Anticommuting sets for eight Majorana fermions with nine couplings

The γᵢ are Hermitian, with γᵢγⱼ + γⱼγᵢ = 2δᵢⱼ, and act on 16 states, of both fermion parities. A string is a Hermitian product such as iγ₁γ₂, and squares to 1. Enclose the lowest eigenvalue E₀ of
  (a) H = −4iγ₁γ₂ − 2iγ₁γ₃ − 2iγ₁γ₈ − 3iγ₃γ₄ − 4γ₁γ₃γ₆γ₇ − 4γ₂γ₃γ₄γ₆ + 2γ₃γ₄γ₅γ₆ − 4γ₄γ₅γ₆γ₈ − 3γ₄γ₅γ₇γ₈
  (b) H = iγ₁γ₂ − iγ₁γ₃ − iγ₁γ₈ + iγ₃γ₄ + γ₁γ₃γ₆γ₇ − γ₂γ₃γ₄γ₆ − γ₃γ₄γ₅γ₆ − γ₄γ₅γ₆γ₈ − γ₄γ₅γ₇γ₈

Bounds are rounded outwards (lower ones down, upper ones up). Percentages come from the rounded numbers as printed.

(a) Giving each term its own lowest eigenvalue, E₀ ≥ −28. These terms anticommute:
  iγ₁γ₂ with iγ₁γ₃, iγ₁γ₈, γ₁γ₃γ₆γ₇, γ₂γ₃γ₄γ₆
  iγ₁γ₃ with iγ₁γ₈, iγ₃γ₄, γ₂γ₃γ₄γ₆, γ₃γ₄γ₅γ₆
  iγ₁γ₈ with γ₁γ₃γ₆γ₇, γ₄γ₅γ₆γ₈, γ₄γ₅γ₇γ₈
  iγ₃γ₄ with γ₁γ₃γ₆γ₇, γ₄γ₅γ₆γ₈, γ₄γ₅γ₇γ₈
  γ₁γ₃γ₆γ₇ with γ₄γ₅γ₆γ₈, γ₄γ₅γ₇γ₈
  γ₂γ₃γ₄γ₆ with γ₃γ₄γ₅γ₆, γ₄γ₅γ₇γ₈
  γ₃γ₄γ₅γ₆ with γ₄γ₅γ₆γ₈
  γ₄γ₅γ₆γ₈ with γ₄γ₅γ₇γ₈
A sum Σ aP of mutually anticommuting strings squares to Σ a², so it is at least −√(Σ a²). Splitting the terms into such groups,
  −4iγ₁γ₂ − 4γ₁γ₃γ₆γ₇ − 2iγ₁γ₈ ≥ −√(16 + 16 + 4) = −6
  −2iγ₁γ₃ − 4γ₂γ₃γ₄γ₆ + 2γ₃γ₄γ₅γ₆ ≥ −√(4 + 16 + 4) = −2√6
  −3iγ₃γ₄ − 4γ₄γ₅γ₆γ₈ − 3γ₄γ₅γ₇γ₈ ≥ −√(9 + 16 + 9) = −√34
and E₀ ≥ −6 − 2√6 − √34 ≥ −16.7300.

Putting a = ⟨P⟩ gives Σ⟨P⟩² ≤ 1 on any such set. These inequalities can be added with weights, even where the sets overlap. The weighted sets
  4 × {iγ₁γ₂, iγ₁γ₃, γ₂γ₃γ₄γ₆}
  3 × {iγ₁γ₃, γ₂γ₃γ₄γ₆, γ₃γ₄γ₅γ₆}
  2 × {iγ₁γ₂, iγ₁γ₈, γ₁γ₃γ₆γ₇}
  6 × {iγ₃γ₄, γ₁γ₃γ₆γ₇, γ₄γ₅γ₆γ₈, γ₄γ₅γ₇γ₈}
  2 × {iγ₁γ₈, γ₁γ₃γ₆γ₇, γ₄γ₅γ₆γ₈, γ₄γ₅γ₇γ₈}
add up to 6⟨iγ₁γ₂⟩² + 7⟨iγ₁γ₃⟩² + 4⟨iγ₁γ₈⟩² + 6⟨iγ₃γ₄⟩² + 10⟨γ₁γ₃γ₆γ₇⟩² + 7⟨γ₂γ₃γ₄γ₆⟩² + 3⟨γ₃γ₄γ₅γ₆⟩² + 8⟨γ₄γ₅γ₆γ₈⟩² + 8⟨γ₄γ₅γ₇γ₈⟩² ≤ 17. By Cauchy–Schwarz, with each squared coupling divided by its coefficient in that sum,
  ⟨H⟩² ≤ 17·(16/6 + 4/7 + 4/4 + 9/6 + 16/10 + 16/7 + 4/3 + 16/8 + 9/8) = 67031/280,
so E₀ ≥ −15.4725.

For an upper bound, start from the uniform mixture with iγ₁γ₂ = iγ₃γ₄ = iγ₅γ₆ = 1. With c = cos θ and s = sin θ, U = exp(iθG/2) has U†PU = cP + i·sPG if P anticommutes with G. Apply U in turn for
  G = iγ₃γ₈, c₁ = 4/5, s₁ = 3/5
  G = γ₁γ₃γ₄γ₆, c₂ = 4/5, s₂ = −3/5
  G = γ₁γ₄γ₆γ₇, c₃ = 15/17, s₃ = 8/17
  G = γ₃γ₅γ₇γ₈, c₄ = 12/13, s₄ = −5/13
Only products of the fixed strings have nonzero means in the starting state, so ⟨iγ₁γ₂⟩ = c₂c₃ = 12/17, ⟨iγ₁γ₃⟩ = ⟨iγ₁γ₈⟩ = 0, ⟨iγ₃γ₄⟩ = c₁c₃c₄ = 144/221, ⟨γ₁γ₃γ₆γ₇⟩ = c₁s₃ = 32/85, ⟨γ₂γ₃γ₄γ₆⟩ = −s₂c₄ = 36/65, ⟨γ₃γ₄γ₅γ₆⟩ = −c₁c₂ = −16/25, ⟨γ₄γ₅γ₆γ₈⟩ = s₁ = 3/5, ⟨γ₄γ₅γ₇γ₈⟩ = −c₁c₃s₄ = 60/221. This gives ⟨H⟩ = −4·(12/17) − 3·(144/221) − 4·(32/85) − 4·(36/65) + 2·(−16/25) − 4·(3/5) − 3·(60/221) ≤ −12.9940.

Hence −15.4725 ≤ E₀ ≤ −12.9940, a gap of 19% of the trial energy's depth below the spectrum's mean (at 0). Numerically (uncertified) E₀ ≈ −14.3836, so the upper bound has 56% of the slack. In the numerical ground state the sets have Σ⟨P⟩² ≈ 0.89, 0.81, 0.72, 0.98, 0.82. Equality in the bound would need, among other things, ⟨iγ₁γ₂⟩ ≈ 0.73, ⟨γ₃γ₄γ₅γ₆⟩ ≈ −0.73 and ⟨iγ₁γ₈⟩ ≈ 0.55, where that state has 0.61, −0.54 and 0.41.

(b) Term by term, E₀ ≥ −9. Grouping the terms,
  iγ₁γ₂ − iγ₁γ₃ − iγ₁γ₈ ≥ −√(1 + 1 + 1) = −√3
  iγ₃γ₄ + γ₁γ₃γ₆γ₇ − γ₄γ₅γ₆γ₈ − γ₄γ₅γ₇γ₈ ≥ −√(1 + 1 + 1 + 1) = −2
  −γ₂γ₃γ₄γ₆ − γ₃γ₄γ₅γ₆ ≥ −√(1 + 1) = −√2
and E₀ ≥ −2 − √2 − √3 ≥ −5.1463.

The weighted sets
  1 × {iγ₁γ₂, iγ₁γ₃, γ₂γ₃γ₄γ₆}
  7 × {iγ₁γ₃, γ₂γ₃γ₄γ₆, γ₃γ₄γ₅γ₆}
  4 × {iγ₁γ₂, iγ₁γ₃, iγ₁γ₈}
  2 × {iγ₁γ₂, iγ₁γ₈, γ₁γ₃γ₆γ₇}
  8 × {iγ₃γ₄, γ₁γ₃γ₆γ₇, γ₄γ₅γ₆γ₈, γ₄γ₅γ₇γ₈}
  2 × {iγ₁γ₈, γ₁γ₃γ₆γ₇, γ₄γ₅γ₆γ₈, γ₄γ₅γ₇γ₈}
add up to 7⟨iγ₁γ₂⟩² + 12⟨iγ₁γ₃⟩² + 8⟨iγ₁γ₈⟩² + 8⟨iγ₃γ₄⟩² + 12⟨γ₁γ₃γ₆γ₇⟩² + 8⟨γ₂γ₃γ₄γ₆⟩² + 7⟨γ₃γ₄γ₅γ₆⟩² + 10⟨γ₄γ₅γ₆γ₈⟩² + 10⟨γ₄γ₅γ₇γ₈⟩² ≤ 24. By Cauchy–Schwarz,
  ⟨H⟩² ≤ 24·(1/7 + 1/12 + 1/8 + 1/8 + 1/12 + 1/8 + 1/7 + 1/10 + 1/10) = 863/35,
so E₀ ≥ −4.9656.

For an upper bound, start from the uniform mixture with iγ₁γ₂ = −1, γ₃γ₄γ₅γ₆ = γ₄γ₅γ₇γ₈ = 1. Apply U in turn for
  G = γ₃γ₅γ₇γ₈, c₁ = 21/29, s₁ = −20/29
  G = iγ₂γ₈, c₂ = 15/17, s₂ = −8/17
  G = iγ₃γ₈, c₃ = 15/17, s₃ = −8/17
  G = γ₁γ₃γ₄γ₆, c₄ = 24/25, s₄ = 7/25
Then ⟨iγ₁γ₂⟩ = −c₂c₄ = −72/85, ⟨iγ₁γ₃⟩ = s₂s₃ = 64/289, ⟨iγ₁γ₈⟩ = −s₂c₃c₄ = 576/1445, ⟨iγ₃γ₄⟩ = s₁c₃ = −300/493, ⟨γ₁γ₃γ₆γ₇⟩ = 0, ⟨γ₂γ₃γ₄γ₆⟩ = c₂s₄ = 21/85, ⟨γ₃γ₄γ₅γ₆⟩ = c₃c₄ = 72/85, ⟨γ₄γ₅γ₆γ₈⟩ = −s₃ = 8/17, ⟨γ₄γ₅γ₇γ₈⟩ = c₁c₂c₃c₄ = 4536/8381. This gives ⟨H⟩ = −72/85 − 64/289 − 576/1445 − 300/493 − 21/85 − 72/85 − 8/17 − 4536/8381 ≤ −4.1815.

Hence −4.9656 ≤ E₀ ≤ −4.1815, a gap of 19% of the trial energy's depth below the spectrum's mean (at 0). Numerically E₀ ≈ −4.6676, so the upper bound has 62% of the slack. In the ground state the sets have Σ⟨P⟩² ≈ 0.76, 0.93, 0.88, 0.76, 0.97, 0.83. Equality in the bound would need, among other things, ⟨iγ₁γ₂⟩ ≈ −0.69, ⟨γ₂γ₃γ₄γ₆⟩ ≈ 0.60 and ⟨γ₄γ₅γ₆γ₈⟩ ≈ 0.48, where that state has −0.53, 0.49 and 0.38.